BeB⁸⁺ at a bond length of 2, 5gσ state: a lower bound for an excited state, by cutting at its nodes

An electron moves around two fixed nuclei on the z axis: A, of charge 5, at z = −1, and B, of charge 4, at z = 1. The boron nucleus is A, not B. The electron's distances are a from A and b from B. In atomic units, without the constant Coulomb energy between A and B,
  H = −∇²/2 + V, with V = −5/a − 4/b.
Use the prolate spheroidal coordinates λ = (a + b)/2 and μ = (a − b)/2, and let p = λ² − μ², so that λ ≥ 1, −1 ≤ μ ≤ 1 and V = μ/p − 9λ/p. The eigenfunctions with angular momentum 0 about the axis can be taken to be a function of λ times a function of μ. E is the energy of the one with no nodes in λ and four nodes in μ, named here by its united-atom limit. Numerically, E ≈ −1.82080 (computed). The task is to prove E ≥ −1.83 without a basis set.

On functions of λ and μ, 2p(H + 1.83) acts as the sum of
  L = −(λ² − 1)∂²/∂λ² − 2λ∂/∂λ + 3.66λ² − 18λ and
  M = −(1 − μ²)∂²/∂μ² + 2μ∂/∂μ + 2μ − 3.66μ².
Let F be L's eigenvalue with no nodes, and G be M's with four nodes. If −1.83 is replaced by a higher energy, F + G falls, because p > 0, and it vanishes at E. So the claim is that F + G ≥ 0. Numerically F ≈ −18.1098 and G ≈ 18.1938, so the two lower bounds can afford to lose 0.0840 between them.

To bound an eigenvalue with n nodes, cut the range at any n points. Vanishing there is n conditions, so by the min–max principle the eigenvalue is at least the lowest of the pieces' own lowest eigenvalues, for functions that vanish at the cuts. Nothing is lost if the cuts are at the true nodes. By Barta's inequality, a piece's lowest eigenvalue is at least the infimum of w = Lφ/φ, or Mφ/φ, for any smooth φ that is positive inside it. Take φ to be exp(−S) times a factor that vanishes at the cuts, with separate coefficients in S on each piece. Each round works on one variable, and first tries moving its cuts, if any are free to move. If there are none, or that wins back too little of the loss, it adds a term instead. The terms to try are drawn at random from a short list, with some constants sized from the computed mean of λ. They are judged by the total over the pieces, since moving the cuts can share out a gain. Optimized values are only computed. The losses come from the printed numbers, as does the final percentage, which is rounded up.

λ needs no cut.
On λ ≥ 1, with φ = exp(−αλ),
  w = −α²(λ² − 1) + (2α − 18)λ + 3.66λ².
The best choice is α ≈ 0.480, for which inf w ≈ −20.94.

First cut μ at the nodes of the united atom's spherical harmonic, μ = −0.86, −0.34, 0.34 and 0.86.
On −1 ≤ μ ≤ −0.86, with φ = (−0.86 − μ) exp(−αμ),
  w = −α²(1 − μ²) + (2 − 2α)μ − 3.66μ² − 2α(1 − μ²)/(−0.86 − μ) − 2μ/(−0.86 − μ).
The best choice is α ≈ 2.92, for which inf w ≈ 14.3.
On −0.86 ≤ μ ≤ −0.34, with φ = (0.86 + μ)(−0.34 − μ) exp(−αμ),
  w = −α²(1 − μ²) + (2 − 2α)μ − 3.66μ² − (−2 + 2.4μ + 6μ²)/((0.86 + μ)(−0.34 − μ)) + 2α(1 − μ²)(−1.2 − 2μ)/((0.86 + μ)(−0.34 − μ)).
The best choice is α ≈ 1.77, for which inf w ≈ 16.5.
On −0.34 ≤ μ ≤ 0.34, with φ = (0.34 + μ)(0.34 − μ) exp(−αμ),
  w = −α²(1 − μ²) + (2 − 2α)μ − 3.66μ² − (6μ² − 2)/((0.34 + μ)(0.34 − μ)) − 4αμ(1 − μ²)/((0.34 + μ)(0.34 − μ)).
The best choice is α ≈ 0.042, for which inf w ≈ 17.3.
On 0.34 ≤ μ ≤ 0.86, with φ = (0.86 − μ)(μ − 0.34) exp(−αμ),
  w = −α²(1 − μ²) + (2 − 2α)μ − 3.66μ² − (−2 − 2.4μ + 6μ²)/((0.86 − μ)(μ − 0.34)) + 2α(1 − μ²)(1.2 − 2μ)/((0.86 − μ)(μ − 0.34)).
The best choice is α ≈ −1.68, for which inf w ≈ 19.0.
On 0.86 ≤ μ ≤ 1, with φ = (μ − 0.86) exp(−αμ),
  w = −α²(1 − μ²) + (2 − 2α)μ − 3.66μ² + 2α(1 − μ²)/(μ − 0.86) + 2μ/(μ − 0.86).
The best choice is α ≈ −2.86, for which inf w ≈ 18.1.

Round 1. The bounds lose 2.8 on F and 3.9 on G, so work on G. The lowest piece is −1 ≤ μ ≤ −0.86. A piece's level rises as it shrinks, so adjust the cuts numerically, towards equal bounds. Rounded, the new cuts are at μ = −0.878, −0.385, 0.294 and 0.854, and inf w on the pieces is 17.24, 17.18, 17.21, 17.20 and 17.28.

Round 2. The bounds lose 2.8 on F and 1.0 on G, so work on F. The best S is about 0.5λ, for which w is −14.3, −16.9, −20.1, −16.0 and 45.3 at λ = 1.1, 1.4, 2, 3.7 and 6.9. Try another term in S:
  term | inf w
  1/(1 + λ) | −18.205
  ln(3 + λ) | −19.654
  λ³ | not tried, as it would send w to −∞ for large λ
  1/λ | −18.798
Keep 1/(1 + λ), so that S = αλ + β/(1 + λ).

Round 3. The bounds lose 0.095 on F and 1.0 on G, so work on G. An attempt to move the cuts gains little. The piece whose bound is furthest below its own computed level is −0.385 ≤ μ ≤ 0.294, where the best S is about 0.1μ, for which w is 62.6, 19.8, 17.2, 19.9 and 44.7 at μ = −0.35, −0.2, −0.05, 0.1 and 0.24. Try another term in S:
  term | inf w on each piece
  ln(2 + μ) | 17.44, 17.60, 19.64, 17.81, 17.48
  μ² | 17.45, 17.72, 19.66, 17.73, 17.47
  μ⁴ | 17.44, 17.53, 17.33, 17.51, 17.46
  μ³ | 17.44, 17.61, 17.74, 17.60, 17.47
  ln(1 + μ²) | 17.35, 17.74, 19.55, 17.82, 17.38
Keep μ², which has the highest total, so that S = αμ + βμ².

Round 4. The bounds lose 0.095 on F and 0.74 on G, so work on G. The lowest piece is −1 ≤ μ ≤ −0.878. A piece's level rises as it shrinks, so adjust the cuts numerically, towards equal bounds. Rounded, the new cuts are at μ = −0.8811, −0.3972, 0.3089 and 0.8583, and inf w on the pieces is 18.061, 18.060, 18.064, 18.053 and 18.068.

Round 5. The bounds lose 0.095 on F and 0.14 on G, so work on G. An attempt to move the cuts gains little. The piece whose bound is furthest below its own computed level is 0.3089 ≤ μ ≤ 0.8583, where the best S is about −2.1775μ + 0.43μ², for which w is 28.66, 18.40, 18.07, 18.24 and 18.33 at μ = 0.34, 0.46, 0.58, 0.7 and 0.81. Try another term in S:
  term | inf w on each piece
  1/(2 − μ) | 18.077, 18.225, 18.068, 18.226, 18.082
  ln(2 − μ) | 18.077, 18.223, 18.069, 18.230, 18.082
  1/(2 + μ) | 18.076, 18.204, 18.089, 18.255, 18.083
  μ⁴ | 18.077, 18.210, 18.211, 18.234, 18.083
  ln(1 + μ²) | 18.077, 18.226, 18.205, 18.254, 18.084
Keep ln(1 + μ²), which has the highest total, so that S = αμ + βμ² + γ ln(1 + μ²).

Round 6. The bounds lose 0.095 on F and 0.12 on G, so work on G. The lowest piece is −1 ≤ μ ≤ −0.8811. A piece's level rises as it shrinks, so adjust the cuts numerically, towards equal bounds. Rounded, the new cuts are at μ = −0.88161, −0.39761, 0.30887 and 0.85898, and inf w on the pieces is 18.1811, 18.1821, 18.1822, 18.1822 and 18.1812.

Round 7. The bounds lose 0.095 on F and 0.013 on G, so work on F. The best S is about 1.4595λ + 11.38/(1 + λ), for which w is −17.585, −18.147, −18.165, −18.041 and −6.198 at λ = 1.1, 1.4, 2, 3.7 and 6.9. Try another term in S:
  term | inf w
  ln(1 + λ) | −18.204
  1/(3 + λ) | −18.205
  ln(3 + λ) | −18.202
  λ² | not tried, as it would send w to −∞ for large λ
  ln(λ) | −18.169
Keep ln(λ), so that S = αλ + β/(1 + λ) + γ ln(λ).

Round 8. The bounds lose 0.059 on F and 0.013 on G, so work on F. The best S is about 1.85577λ + 0.47/(1 + λ) − 3.2 ln(λ), for which w is −17.629, −18.077, −18.166, −18.169 and −16.960 at λ = 1.1, 1.4, 2, 3.7 and 6.9. Try another term in S:
  term | inf w
  λ³ | not tried, as it would send w to −∞ for large λ
  ln(1 + λ) | −18.1362
  1/(3 + λ) | −18.1456
Keep ln(1 + λ), so that S = αλ + β/(1 + λ) + γ ln(λ) + δ ln(1 + λ).

The bounds are now about −18.1362 and 18.1811, whose sum is safely positive. So it is enough to prove F ≥ −18.16 and G ≥ 18.16. On each piece, try subsets of the terms, and keep the fewest that leave room for rounding. Round their coefficients one at a time, optimizing the rest again. With these rounded coefficients, each piece's inequality is one for a polynomial on an interval, and is proved by Bernstein subdivision:
  λ ≥ 1: φ = exp(−S) with S = 1.908λ − 3.2/(1 + λ) − 4.8 ln(λ) + ln(1 + λ) gives w ≥ −18.16
  −1 ≤ μ ≤ −0.88161: φ = (−0.88161 − μ) exp(−S) with S = 16.87μ + 1.7μ² + 10 ln(1 + μ²) gives w ≥ 18.16
  −0.88161 ≤ μ ≤ −0.39761: φ = (0.88161 + μ)(−0.39761 − μ) exp(−S) with S = 3.547μ + 0.26μ² + 1.2 ln(1 + μ²) gives w ≥ 18.16
  −0.39761 ≤ μ ≤ 0.30887: φ = (0.30887 − μ)(0.39761 + μ) exp(−S) with S = 0.23μ + 3.14μ² − 2 ln(1 + μ²) gives w ≥ 18.16
  0.30887 ≤ μ ≤ 0.85898: φ = (0.85898 − μ)(μ − 0.30887) exp(−S) with S = −2.8μ + 0.2μ² + ln(1 + μ²) gives w ≥ 18.16
  0.85898 ≤ μ ≤ 1: φ = (μ − 0.85898) exp(−S) with S = −12.42μ + 1.3μ² + 7 ln(1 + μ²) gives w ≥ 18.16
Hence F + G ≥ 0, and E ≥ −1.83, which is within 0.51% of the computed E.